Josephson array at offset charge 1/2 on the chain with third neighbours: moment bootstrap

On the infinite chain with third neighbours (short bonds join i to i + 1, and long bonds i to i + 3), each site has a phase θ and an integer charge n = −i∂/∂θ. A site has 2 short bonds and 2 long bonds. With ν = n − 1/2 and θ_ij = θ_i − θ_j,
H = ½ Σ ν_i² + (1/8) Σ_⟨ij⟩ ν_i ν_j − (1/3) Σ_short cos θ_ij − (1/30) Σ_long cos θ_ij.
Bound the ground-state energy per site, e.

Bounds and proved ranges are rounded outwards (lower ends down, upper ends up). Gaps come from the rounded bounds.

A first lower bound is an uncertainty relation. Let C + iS = (1/3) Σ_short exp i(θ − θ_j) + (1/30) Σ_long exp i(θ − θ_j) around a site, so that C² + S² ≤ 121/225. For A = ν − iS, A†A ≥ 0 reads ν² ≥ C − S². Using 2ν_i ν_j ≥ −ν_i² − ν_j², a site's energy is at least ¼ν² − ½C ≥ ¼C² − ¼C − 121/900, so e ≥ −0.197. Using instead ν² ≥ 1/4 and C ≤ 11/15 gives −73/240.

Trial states give the upper bounds −0.0027 from a mean-field product with ⟨n⟩ = 0.50 and |⟨exp iθ⟩| = 0.67; −0.0276 from a product of clusters of 4 sites; −0.0317, −0.0394, −0.0424 and −0.0428 from matrix-product states of bond dimension 2, 4, 8 and 12.

The bootstrap works with the moments of a large periodic lattice's ground state, which stays a ground state when averaged over the space group, complex conjugation, the global phase and (θ, ν) → (−θ, −ν). Let 1 be a neighbour of site 0 across a short bond and 2 be a neighbour across a long bond, and average over the choices. Products are Weyl-ordered. Then
e = ½⟨ν²⟩ + (1/8)⟨ν₀ν₁⟩ + (1/8)⟨ν₀ν₂⟩ − (1/3)⟨cos(θ₀ − θ₁)⟩ − (1/30)⟨cos(θ₀ − θ₂)⟩.
Minimizing this under constraints that the ground state obeys gives a lower bound. For any operators O, the matrix ⟨O†O′⟩ is positive (positivity), and ⟨[H, O]⟩ = 0 (stationarity). As no O can lower the energy, the matrix G(O, O′) = ½⟨O†[H, O′] + O′†[H, O]⟩ is positive too (stability). For example,
G(ν, ν) = (1/3)⟨cos(θ₀ − θ₁)⟩ + (1/30)⟨cos(θ₀ − θ₂)⟩
G(exp(iθ), exp(iθ)) = 1/2

The first rung is positivity for the operators 1, ν₀, and ν_j and exp ±iθ_0j for the 4 neighbours j of site 0. Later rungs add stationarity and stability, which grow with the moments in use, and these groups of operators (not counting any that the first rung has):
phases (29 operators): exp iθ within five steps
far (30 operators): ν and exp iθ_ij on bonds with an end within one step
two-step (24 operators): exp iθ_ik for two-step paths ijk that contain site 0
doubles (44 operators): exp 2iθ_ij on bonds at site 0, and exp ±i(θ_ji + θ_jk) for paths ijk that contain site 0
kicks (26 operators): exp iθ_i times 1, ν_i, ν_j or exp iθ_ij on the same bonds
currents (16 operators): ν_i exp ±iθ_ij there
integers: ⟨O†N(N − 1)O′⟩ is positive for phase factors O, as N = n₀ or n₀ + n_j is a whole number
Each dual certificate is checked in interval arithmetic. Its residual is controlled by a priori bounds from ⟨ν²⟩ ≤ 2.3, which holds because e is at most the energy of n = 0.

Each row keeps the earlier constraints. Where there was a choice, the first column shows the gap that each candidate would leave, and the best was taken. Gaps to −0.0428 are relative to the best trial state's gain over the state n = 0, which is 3/16 + 0.0428 = 0.2303.
gap if added | added | moments | largest matrix | e ≥ | gap | seconds (other candidates excluded)
– | first rung | 17 | 14 | −0.1310 | 38% | 0.02
phases 38%, far 34%, two-step 31%, doubles 26%, kicks 23%, currents 23%, integers 35%, stationarity 38%, stability 38% | kicks | 63 | 26 | −0.0963 | 23% | 0.03
phases 20%, far 21%, two-step 21%, doubles 23%, currents 23%, integers 20%, stationarity 23%, stability 22% | integers | 127 | 26 | −0.0889 | 20% | 0.06
phases 17%, far 17%, two-step 18%, doubles 20%, currents 18%, stationarity 19%, stability 20% | far | 171 | 44 | −0.0812 | 17% | 0.08
phases 16%, two-step 16%, doubles 16%, currents 13%, stationarity 17%, stability 17% | currents | 187 | 60 | −0.0721 | 13% | 0.1
phases 12%, two-step 12%, doubles 11%, stationarity 12%, stability 13% | doubles | 458 | 104 | −0.0682 | 11% | 0.4
phases 11%, two-step 9.8%, stationarity 11%, stability 11% | two-step | 831 | 128 | −0.0654 | 9.8% | 1
phases 9.8%, stationarity 9.7%, stability 9.8% | stationarity | 831 | 128 | −0.0651 | 9.7% | 1
phases 9.6%, stability 9.6% | stability | 1743 | 128 | −0.0649 | 9.6% | 6
– | phases | 2299 | 128 | −0.0648 | 9.6% | 13
The last rung has 136 stationarity equations. Its gap is 15% without integers, 13% without currents, 11% without far, 11% without doubles, 10% without two-step, 9.8% without stationarity and still 9.6% without any one of stability, phases or kicks.

Some optimal moments of the first and last rungs follow. They are uncertified, and quantities at an optimum use their unrounded values. Extremizing a moment on the last rung, with the energy held below the best trial state's, proves a range for it. A dash marks a first-rung moment that isn't in e, or a range that wasn't calculated.
moment | first rung | last rung | proved range
⟨ν²⟩ | 0.16 | 0.31 | 0.26 to 0.43
⟨cos(θ₀ − θ₁)⟩ | 0.56 | 0.54 | 0.39 to 0.61
⟨cos(θ₀ − θ₂)⟩ | 0.45 | 0.42 | 0.002 to 0.55
⟨ν₀ν₁⟩ | −0.071 | −0.143 | –
⟨cos(2θ₀ − 2θ₁)⟩ | – | 0.073 | –
In all, −0.0648 ≤ e ≤ −0.0428.

With kicks, integers, far, currents and doubles added, at other Josephson couplings:
factor | e ≥ | trial state's e | ⟨ν²⟩
1/4 | 0.0488 | 0.0565 | 0.249 to 0.282
1/2 | 0.016 | 0.037 | 0.24 to 0.36
2 | −0.281 | −0.257 | 0.29 to 0.64
4 | −0.790 | −0.768 | 0.48 to 0.93